A wire network of five cells at flux 1/6 per square

1 · · 2
3 4 5 2

Equal digits mark the unit squares of one cell, and thin wires follow the cells' outlines. With f = 1/6 flux quanta per square, bound the lowest eigenvalue λ of (−i d/ds − a)², where a is the vector potential along a wire and junctions are Kirchhoff. In a superconductor, λ sets the Little–Parks shift of Tc.

Bounds are rounded outwards (lower ones down, upper ones up). Percentages come from the printed bounds.

From the picture's lower left corner, the junctions are at A(0, 1), B(1, 1), C(2, 1), D(3, 1), E(1, 0), F(2, 0), G(3, 0). A ring of length P whose flux is δ from an integer costs at least (2πδ/P)². Share out each wire's kinetic energy among rings:

cells enclosed | wires | P | flux | level | share | share×level ≥
1 | AB AB′ | 4 | 1/6 | π²/144 | 1/2 | 0.0342
2 | DG DG′ | 6 | 1/3 | π²/81 | 1/2 | 0.0609
4 | BC BE CF EF | 4 | 1/6 | π²/144 | 1/2 | 0.0342
1, 3 | AB′ AE BE | 6 | 1/3 | π²/81 | 1/2 | 0.0609
2, 5 | CD CF DG′ FG | 8 | 1/2 | π²/64 | 1/2 | 0.0771
3, 4, 5 | AB AE BC CD DG EF FG | 8 | 1/2 | π²/64 | 1/2 | 0.0771

No wire's shares may exceed 1 in all, and each wire collects share×level from every ring through it. The phase θ is for later.

wire | cells beside it | ℓ | θ = 2πf∫x dy | share used | cost per probability
AB | 1, 3 | 1 | 0 | 1 | 0.0342 + 0.0771 = 0.1113
AB′ | 1 | 3 | −π/3 | 1 | 0.0342 + 0.0609 = 0.0951
AE | 3 | 2 | 0 | 1 | 0.0609 + 0.0771 = 0.1380
BC | 4 | 1 | 0 | 1 | 0.0342 + 0.0771 = 0.1113
BE | 3, 4 | 1 | −π/3 | 1 | 0.0342 + 0.0609 = 0.0951
CD | 5 | 1 | 0 | 1 | 0.0771 + 0.0771 = 0.1542
CF | 4, 5 | 1 | −2π/3 | 1 | 0.0342 + 0.0771 = 0.1113
DG | 2, 5 | 1 | −π | 1 | 0.0609 + 0.0771 = 0.1380
DG′ | 2 | 5 | −5π/3 | 1 | 0.0609 + 0.0771 = 0.1380
EF | 4 | 1 | 0 | 1 | 0.0342 + 0.0771 = 0.1113
FG | 5 | 1 | 0 | 1 | 0.0771 + 0.0771 = 0.1542

The cheapest wire bounds the whole, so λ ≥ 0.0951, set by AB′ and BE. From above, London's trial state has constant modulus. If its phase winds (0, 0, 0, 0, 0) times around the cells, its loop currents 2πj obey Kirchhoff's equations, with lengths as resistances and winding − flux as the source:

4j₁ − j₃ = −1/6
6j₂ − j₅ = −1/3
−j₁ + 4j₃ − j₄ = −1/6
−j₃ + 4j₄ − j₅ = −1/6
−j₂ − j₄ + 4j₅ = −1/6

Thus j ≈ (−0.06093, −0.06873, −0.07707, −0.08069, −0.07902), and Σj×(right side) ≈ 0.07253. Times 4π², over the total length 18, this gives λ ≤ 0.1591. The windings (0, 1, 0, 0, 0) give the next-lowest value, 0.2403.

Solving on each wire gives an exact count. The levels below k² number Σ⌊kℓ/π⌋ plus the negative pivots of the Hermitian matrix with diagonal Σ cot kℓ and off-diagonals −Σexp(iθ)/sin kℓ.

Here every kℓ is below π, so only the pivots count.

k | pivots, A to G | count
0.3947 | 3.80, 4.78, 5.79, 3.21, 2.57, 2.27, 0.0015 | 0
0.3948 | 3.80, 4.78, 5.79, 3.21, 2.56, 2.27, −0.0029 | 1

The count gives 0.155788 ≤ λ ≤ 0.155868. The rings reach 61% of that upper bound, and London's exceeds it by 2.1%.

The three methods at this and other fields:

flux f | rings' bound, best shares | λ | London's bound | windings
1/20 | 0.00922 | 0.0143 to 0.0144 | 0.0144 | (0, 0, 0, 0, 0)
1/10 | 0.0367 | 0.0569 to 0.0570 | 0.0573 | (0, 0, 0, 0, 0)
1/6 | 0.0999 | 0.155788 to 0.155868 | 0.160 | (0, 0, 0, 0, 0)
1/5 | 0.137 | 0.217 to 0.218 | 0.230 | (0, 0, 0, 0, 0)
3/10 | 0.128 | 0.228 to 0.229 | 0.356 | (0, 1, 0, 0, 0)
2/5 | 0.0605 | 0.168 to 0.169 | 0.409 | (0, 1, 1, 0, 0)
1/2 | 0.112 | 0.147 to 0.148 | 0.409 | (0, 1, 1, 0, 1)